A donor and its image at an impenetrable interface

Let r₁ and r₂ be the distances from z = −1 and z = 1 on the axis. An electron is kept to z > 0, with ψ = 0 on the boundary and H = −½∇² + 0.5/r₁ − 1/r₂ (its own image is neglected), in effective atomic units. Enclose E, the lowest level with L_z = 2, in the 3D continuum.

Bounds are rounded outwards (lower ones down, upper ones up), as are the least and greatest ratios before they are added. Gaps come from the printed numbers.

Removing the wall and the repulsion gives E ≥ −1/18.

With ξ, η = (r₁ ± r₂)/2 and ψ = (x + iy)² f(ξ)g(η), 2r₁r₂(H − ε)ψ/ψ = α(ξ) + β(η), where
  αf = (1 − ξ²)f″ − 6ξf′ − (2εξ² + ξ)f,
  βg = (η² − 1)g″ + 6ηg′ + (2εη² − 3η)g.
For positive f and g that vanish at the wall, min α + min β ≥ 0 proves E ≥ ε, and max α + max β ≤ 0 proves E ≤ ε, since (H − ε)ψ/ψ then has one sign (Barta). Write ε = −p²/2. Put t = (ξ − 1)/(ξ + 1) in f and η = 1 − t in g, with derivatives in t from now on. The form f = e^(−pξ)(ξ + 1)^σ u(t), with σ = 0.5/p − 3, keeps α bounded. When a quotient's numerator and denominator are expanded in t^j(1 − t)^(n − j), it is a weighted mean of the ratios of their coefficients.

At p = 0.134:
  4489αu = −(4489t − 8978t² + 4489t³)u″ − (13467 − 4818.104t − 11055t²)u′ − (10648.239516 + 8967t)u,
  u = 2 + t,
  α = (−34763.479032 − 23764.135516t + 2088t²)/[4489(2 + t)],
  with ratios −34763.479032/8978 ≈ −3.872, −93291.09358/22445 ≈ −4.156, −56439.614548/13467 ≈ −4.191.
  βg = −(2t − t²)g″ − (6 − 6t)g′ − (3.017956 − 3.035912t + 0.017956t²)g, and a finite β needs g″(1) = 0,
  g = (1 − t)(22 − 5t + 2t² − t³ + t⁴) = 22 − 27t + 7t² − 3t³ + 2t⁴ − t⁵,
  β = (95.604968 − 30.120156t + 54.389496t² − 82.82044t³ + 43.91022t⁴ + 3.053868t⁵ − 0.017956t⁶)/(22 − 5t + 2t² − t³ + t⁴),
  with ratios 95.604968/22 ≈ 4.346, 543.509652/127 ≈ 4.280, 1337.863236/307 ≈ 4.358, 1745.635344/397 ≈ 4.397, 1254.658836/290 ≈ 4.326, 483/114 ≈ 4.237, 84/19 ≈ 4.421.
Since −4.20 + 4.23 > 0, E ≥ −0.008978.

At p = 0.132:
  1089αu = −(1089t − 2178t² + 1089t³)u″ − (3267 − 1036.992t − 2805t²)u′ − (2781.537264 + 2392t)u,
  u = 3 + 2t,
  α = (−14878.611792 − 10665.090528t + 826t²)/[1089(3 + 2t)],
  with ratios −14878.611792/3267 ≈ −4.554, −40422.314112/8712 ≈ −4.640, −24717.70232/5445 ≈ −4.540.
  βg = −(2t − t²)g″ − (6 − 6t)g′ − (3.017424 − 3.034848t + 0.017424t²)g,
  g = (1 − t)(14 − 3t + t³) = 14 − 17t + 3t² + t³ − t⁴,
  β = (59.756064 + 3.540144t − 45.34848t² + 33.034848t³ + 3.034848t⁴ − 0.017424t⁵)/(14 − 3t + t³),
  with ratios 59.756064/14 ≈ 4.268, 302.320464/67 ≈ 4.512, 566.372736/128 ≈ 4.425, 515.790912/123 ≈ 4.193, 246/60 ≈ 4.100, 54/12 ≈ 4.500.
Since −4.53 + 4.52 < 0, E ≤ −0.008712.

Polynomials fitted to flatten α and β do better, and are checked exactly. Numerical solutions guide the fits and each ε. The ranges are taken at ε ≈ E, and gaps are relative to the free level's binding 1/18 for charge 1.
degree | range of α | range of β | lower | upper | relative gap | seconds
2 | 0.0014 | 3.0 | −0.0101 | −0.0076 | 0.045 | 0.1
3 | 1.7e-5 | 0.70 | −0.00894 | −0.00842 | 0.0094 | 0.09
4 | 8.1e-7 | 0.22 | −0.00895 | −0.00877 | 0.0032 | 0.1
6 | 8.0e-9 | 0.013 | −0.0088706 | −0.0088609 | 1.7e-4 | 0.1
8 | 2.5e-10 | 6.6e-4 | −0.00886622 | −0.00886572 | 9.0e-6 | 0.1
11 | 3.9e-12 | 6.4e-6 | −0.0088659745 | −0.0088659697 | 8.6e-8 | 0.2
α and β approach the separation constants −4.337 and 4.337 (uncertified).

Varying the nucleus's z:
nucleus's z | lower | upper
0.7 | −0.008519 | −0.008518
0.9 | −0.008747 | −0.008746
1 | −0.008866 | −0.008865
1.4 | −0.009381 | −0.009380